Temple's bound by hand for the lowest Pᵉ level of charges −1, −1, +4 with masses 4, 1, ∞

Particles 1, 2 and 3 have charges −1, −1, +4 and masses 4, 1, ∞, and move in continuous space. With ħ = 1,
H = p₁²/8 + p₂²/2 − 4/r₁ − 4/r₂ + 1/r₁₂,
where r₁ and r₂ are measured from particle 3.
The Pᵉ sector has L = 1 and even parity. It has no s orbitals, so its continuum starts at E∞ = −8, the 2p energy of the pair (1, 3). Enclose its lowest level E₁ with a single exponential, relative to the binding energy B = E∞ − E₁.

Bounds are rounded outwards (lower ones down, upper ones up). Gaps and the final percentages come from the printed numbers.

The next level. Removing the positive term 1/r₁₂ lowers the first levels to −10 (2p2p), −80/9 (2p3p) and −8.5 (2p4p). On 2p2p and 2p3p, r₁₂ has the matrix D ≈ [1.2952, −0.43167; −0.43167, 3.1454], and by Cauchy–Schwarz 1/r₁₂ is at least the operator that is D⁻¹ on them and 0 elsewhere (Bazley's projection). Adding D⁻¹ to their energies gives [−9.19091, 0.11104; 0.11104, −8.55573], with eigenvalues −9.2098 and −8.5369. 2p4p and the higher states stay put, so, rounding down, E₂ ≥ −8.537. With no level in between, (H − E₁)(H + 8.537) ≥ 0, which is Temple's E₁ ≥ ⟨H⟩ − σ²/(−8.537 − ⟨H⟩) for a state with ⟨H⟩ < −8.537 and variance σ².

An uncorrelated function. Take φ = A exp(−8r₁ − 1.5r₂), with wⱼ = xⱼ + iyⱼ, A = w₁z₂ − z₁w₂ and θᵢ the angle at particle i:
Hφ/φ = −9.125 − 1/r₂ + 1/r₁₂.
Here ⟨1/r₂⟩ = 0.75 and ⟨1/r₁₂⟩ ≈ 0.72672, so ⟨H⟩ ≈ −9.12500 − 0.75000 + 0.72672 = −9.14828, which rounds up to −9.1482. Also ⟨1/r₁₂²⟩ ≈ 0.68954, ⟨1/r₂²⟩ = 0.75 and ⟨1/(r₂r₁₂)⟩ ≈ 0.70168. The covariances of 1/r₂ and 1/r₁₂ are
[0.1875, 0.1566; 0.1566, 0.1614].
Weighted by the coefficients in Hφ/φ, the diagonal gives 0.1875 + 0.1614 and the cross terms −0.3132, so σ² ≈ 0.0357. Subtracting 0.0357/0.6112 gives −9.2067 ≤ E₁ ≤ −9.1482.

A correlated function. Take φ = A exp(−8r₁ − 1.7r₂ + 0.1r₁₂):
Hφ/φ = −9.45125 − 0.6/r₂ + 0.75/r₁₂ + 0.2 cos θ₁ + 0.17 cos θ₂.
Here ⟨1/r₂⟩ ≈ 0.80175, ⟨1/r₁₂⟩ ≈ 0.77032, ⟨cos θ₁⟩ ≈ 0.20508 and ⟨cos θ₂⟩ ≈ 0.96508, so ⟨H⟩ ≈ −9.45125 − 0.48105 + 0.57774 + 0.04102 + 0.16406 = −9.14948, which rounds up to −9.1494. The covariances of 1/r₂, 1/r₁₂, cos θ₁ and cos θ₂ are
[0.2156, 0.1748, 0.04369, −0.01932; 0.1748, 0.1788, −0.003565, −0.01678; 0.04369, −0.003565, 0.1927, −0.004195; −0.01932, −0.01678, −0.004195, 0.004449].
Weighted by the coefficients in Hφ/φ, the diagonal gives 0.07762 + 0.10058 + 0.00771 + 0.00013 and the cross terms −0.16950, so σ² ≈ 0.01654. Subtracting 0.01654/0.6124 gives −9.1765 ≤ E₁ ≤ −9.1494.

For scale, a separate calculation with 91 Hylleraas terms gives −9.151841 ≤ E₁ ≤ −9.151827, whose upper end gives B ≈ 1.15. These are several choices of exp(−αr₁ − βr₂ + γr₁₂), some tuned on a coarse grid:
choice | α, β, γ | E₁ ≤ | σ² | E₁ ≥ | gap/B
hydrogenic | 8, 2, 0 | −9.0515 | 0.264 | −9.565 | 0.45
tuned for ⟨H⟩ at γ = 0 | 8, 1.5, 0 | −9.1482 | 0.0357 | −9.2067 | 0.051
tuned for Temple at γ = 0 | 8, 1.5, 0 | −9.1482 | 0.0357 | −9.2067 | 0.051
tuned for ⟨H⟩ | 8, 1.7, 0.15 | −9.1504 | 0.0162 | −9.1769 | 0.023
tuned for Temple | 8, 1.7, 0.1 | −9.1494 | 0.01654 | −9.1765 | 0.024
exact cusps | 8, 2, 0.4 | −9.1351 | 0.1184 | −9.334 | 0.17

One more term, ψ = (1 + t f) A exp(−8r₁ − 1.7r₂ + 0.1r₁₂), with t chosen for the lower bound:
f | t | E₁ ≤ | σ² | E₁ ≥ | gap/B
r₁₂ | 0.026 | −9.1503 | 0.0149 | −9.1746 | 0.021
r₁r₂ cos θ₃ | 0.017 | −9.1495 | 0.0157 | −9.1752 | 0.022
r₂² | 0.045 | −9.14805 | 0.01515 | −9.1729 | 0.022
(r₁₂ − r₂) | 0.027 | −9.1493 | 0.0157 | −9.1750 | 0.022
The table leaves out f = r₁₂², (r₁ − r₂)², r₁r₂, r₁ and r₂, each of which removes under 3% of the lower bound's error. For f = r₂², in Lehmann's form, E₁ ≥ −8.537 + ‖(H + 8.537)ψ‖²/⟨ψ|H + 8.537|ψ⟩ ≈ −8.537 − (0.3917 + 2.294t + 4.135t²)/(0.6125 + 3.764t + 4.781t²), which at t = 0.045 is at least −9.1729.

Measured from −9.151827, that function's upper bound is 0.33% of B higher and its lower bound 1.8% lower, against 74% without repulsion. Bazley's small matrix itself gives E₁ ≥ −9.210, which is 5.1% lower.